Bottom of the lowest band, from local energies, in a tetragonal lattice with space group P4₂2₁2

A particle in the infinite continuum has H = −∇² + V, where

V = −0.3 C₁ + 0.4 C₂ + 0.2 C₃
C₁ = cos x cos z + cos y cos z
C₂ = sin x sin y cos z
C₃ = cos 2x sin z − cos 2y sin z

The coordinates are the phases bᵢ·r of the cell's reciprocal basis, so ∇² = ∂x² + ∂y² + 0.75∂z², with energies in units of ħ²b₁²/2m. Reciprocal vectors G = (h, j, l) have integer entries, and |G|² = h² + j² + 0.75l². Bound the least energy E₀, which is measured from V's mean.

Bounds and percentage ranges are rounded outwards (lower limits down, upper ones up). Percentages come from the printed numbers.

Term by term V ≥ −(0.3×2 + 0.4×1 + 0.2×2) = −1.4, and subdividing the cell proves V ≥ v = −0.626. To improve on E₀ ≥ −0.626, write H = (∇ + ∇S)†·(∇ + ∇S) + ε, with S real and periodic. Here ε = V + ∇²S − |∇S|² is the local energy of exp(−S). The first term is nonnegative and annihilates exp(−S), so min ε ≤ E₀ ≤ max ε (Barta).

Build S from C₁, C₂ and C₃. Each symmetrized wave C below has −∇²C = tC, so its coefficient in ∇Cᵢ·∇Cⱼ is that in CᵢCⱼ times (tᵢ + tⱼ − t)/2.

wave | t | size at most
C₁ | 1.75 | 2
C₂ | 2.75 | 1
C₃ | 4.75 | 2
C₄ = cos x cos y | 2 | 1
C₅ = cos 2z | 3 | 1
C₆ = cos 2x + cos 2y | 4 | 2
C₇ = cos x sin 2z − cos y sin 2z | 4 | 2
C₈ = sin 2x sin y + sin x sin 2y | 5 | 2
C₉ = cos x cos y cos 2z | 5 | 1
C₁₀ = cos 2x cos 2z + cos 2y cos 2z | 7 | 2
C₁₁ = cos 2x cos 2y | 8 | 1
C₁₂ = sin 2x sin y cos 2z + sin x sin 2y cos 2z | 8 | 2
C₁₃ = cos 2x cos y sin 2z − cos x cos 2y sin 2z | 8 | 2
C₁₄ = cos 2x cos 2y cos 2z | 11 | 1
C₁₅ = cos 3x sin 2z − cos 3y sin 2z | 12 | 2
C₁₆ = sin 3x sin y sin 2z − sin x sin 3y sin 2z | 13 | 2
C₁₇ = cos 4x + cos 4y | 16 | 2
C₁₈ = cos 4x cos 2z + cos 4y cos 2z | 19 | 2

C₁² = 1/2 + C₄ + (1/2) C₅ + (1/4) C₆ + C₉ + (1/4) C₁₀, so |∇C₁|² = 7/8 + (3/4) C₄ + (1/8) C₅ − (1/16) C₆ − (3/4) C₉ − (7/16) C₁₀
C₁C₂ = (1/4) C₈ + (1/4) C₁₂, so ∇C₁·∇C₂ = −(1/16) C₈ − (7/16) C₁₂
C₁C₃ = (1/4) C₇ + (1/2) C₁₃ + (1/4) C₁₅, so ∇C₁·∇C₃ = (5/16) C₇ − (3/8) C₁₃ − (11/16) C₁₅
C₂² = 1/8 + (1/8) C₅ − (1/8) C₆ − (1/8) C₁₀ + (1/8) C₁₁ + (1/8) C₁₄, so |∇C₂|² = 11/32 + (5/32) C₅ − (3/32) C₆ + (3/32) C₁₀ − (5/32) C₁₁ − (11/32) C₁₄
C₂C₃ = (1/4) C₁₆, so ∇C₂·∇C₃ = −(11/16) C₁₆
C₃² = 1/2 − (1/2) C₅ − C₁₁ + C₁₄ + (1/4) C₁₇ − (1/4) C₁₈, so |∇C₃|² = 19/8 − (13/8) C₅ − (3/4) C₁₁ − (3/4) C₁₄ − (13/16) C₁₇ + (19/16) C₁₈

For S = s₁C₁ + s₂C₂ + s₃C₃, ε has mean −0.875 s₁² − 0.34375 s₂² − 2.375 s₃², and its terms include C₁ times −0.3 − 1.75 s₁, C₂ times 0.4 − 2.75 s₂ and C₃ times 0.2 − 4.75 s₃.

The coefficients −6/35, 8/55 and 4/95 would make ∇²S cancel V. Tuned for a term-by-term estimate, S = −0.17 C₁ + 0.14 C₂ + 0.042 C₃ gives
ε = −0.0362145 − 0.0025 C₁ + 0.015 C₂ + 0.0005 C₃ − 0.021675 C₄ − 0.0038085 C₅ + 0.00364375 C₆ + 0.0044625 C₇ − 0.002975 C₈ + 0.021675 C₉ + 0.01080625 C₁₀ + 0.0043855 C₁₁ − 0.020825 C₁₂ − 0.005355 C₁₃ + 0.0080605 C₁₄ − 0.0098175 C₁₅ + 0.008085 C₁₆ + 0.00143325 C₁₇ − 0.00209475 C₁₈.
The waves add up to at most 0.21961 in size, so E₀ ≥ −0.2559.

Tuned for the true minimum, S = −0.16 C₁ + 0.14 C₂ + 0.04 C₃ gives
ε = −0.0329375 − 0.02 C₁ + 0.015 C₂ + 0.01 C₃ − 0.0192 C₄ − 0.0036625 C₅ + 0.0034375 C₆ + 0.004 C₇ − 0.0028 C₈ + 0.0192 C₉ + 0.0093625 C₁₀ + 0.0042625 C₁₁ − 0.0196 C₁₂ − 0.0048 C₁₃ + 0.0079375 C₁₄ − 0.0088 C₁₅ + 0.0077 C₁₆ + 0.0013 C₁₇ − 0.0019 C₁₈.
Subdivision proves −0.0907 ≤ ε ≤ 0.041 everywhere.

Since min ε is concave in S, it can be maximized numerically, and then proved by subdivision. The listed waves join S in order of their terms' sizes in the last ε above. The shortfall is measured from the upper end of −0.037207 ≤ E₀ ≤ −0.037206, which Ritz's method and a Schur complement give in 490 fully symmetric functions (the ground state is positive, so it has that symmetry).

waves in S | rounded coefficients of C₁, C₂, C₃ | E₀ ≥ | relative shortfall | time
C₁, C₂ and C₃ | −0.16, 0.14, 0.039 | −0.0874 | 135% | 0.1 s
+ C₄, C₁₂ | −0.17, 0.14, 0.041 | −0.0695 | 87% | 0.5 s
+ C₉, C₁₀, C₁₅ | −0.17, 0.14, 0.041 | −0.0567 | 52% | 1.2 s
+ C₆, C₇, C₁₃, C₁₄, C₁₆ | −0.17, 0.14, 0.042 | −0.0457 | 23% | 0.5 s
+ C₅, C₈, C₁₁, C₁₇, C₁₈ | −0.17, 0.14, 0.042 | −0.0413 | 11% | 0.6 s
+ 18 more from the previous row's ε | −0.17, 0.14, 0.042 | −0.0383 | 2.9% | 0.9 s

Second-order perturbation theory gives −0.3²×(1/2)/1.75 − 0.4²×(1/8)/2.75 − 0.2²×(1/2)/4.75 ≈ −0.0371975, which is provably too high, by 0.022% to 0.026% of |E₀|.

Scale V by λ, and compare the first row's bound and relative shortfall with those of the Schur complement on the 8 functions of least t, which lowers λV among the rest to a floor proved afresh for each λ. Barta's bounds use the unrounded coefficients.

λ | E₀ at most | floor of λV | rounded coefficients in S | Barta | Schur
0.25 | −0.002324907 | −0.157 | −0.043, 0.036, 0.010 | −0.00585 (152%) | −0.002324930 (0.00099%)
1 | −0.037206 | −0.626 | −0.16, 0.14, 0.039 | −0.0874 (135%) | −0.037231 (0.067%)
4 | −0.580 | −2.51 | −0.47, 0.42, 0.12 | −0.931 (61%) | −0.604 (4.1%)
16 | −5.61 | −10.1 | −1.1, 1.0, 0.31 | −6.25 (11%) | −7.71 (37%)

Barta's bound is the higher only at λ = 16.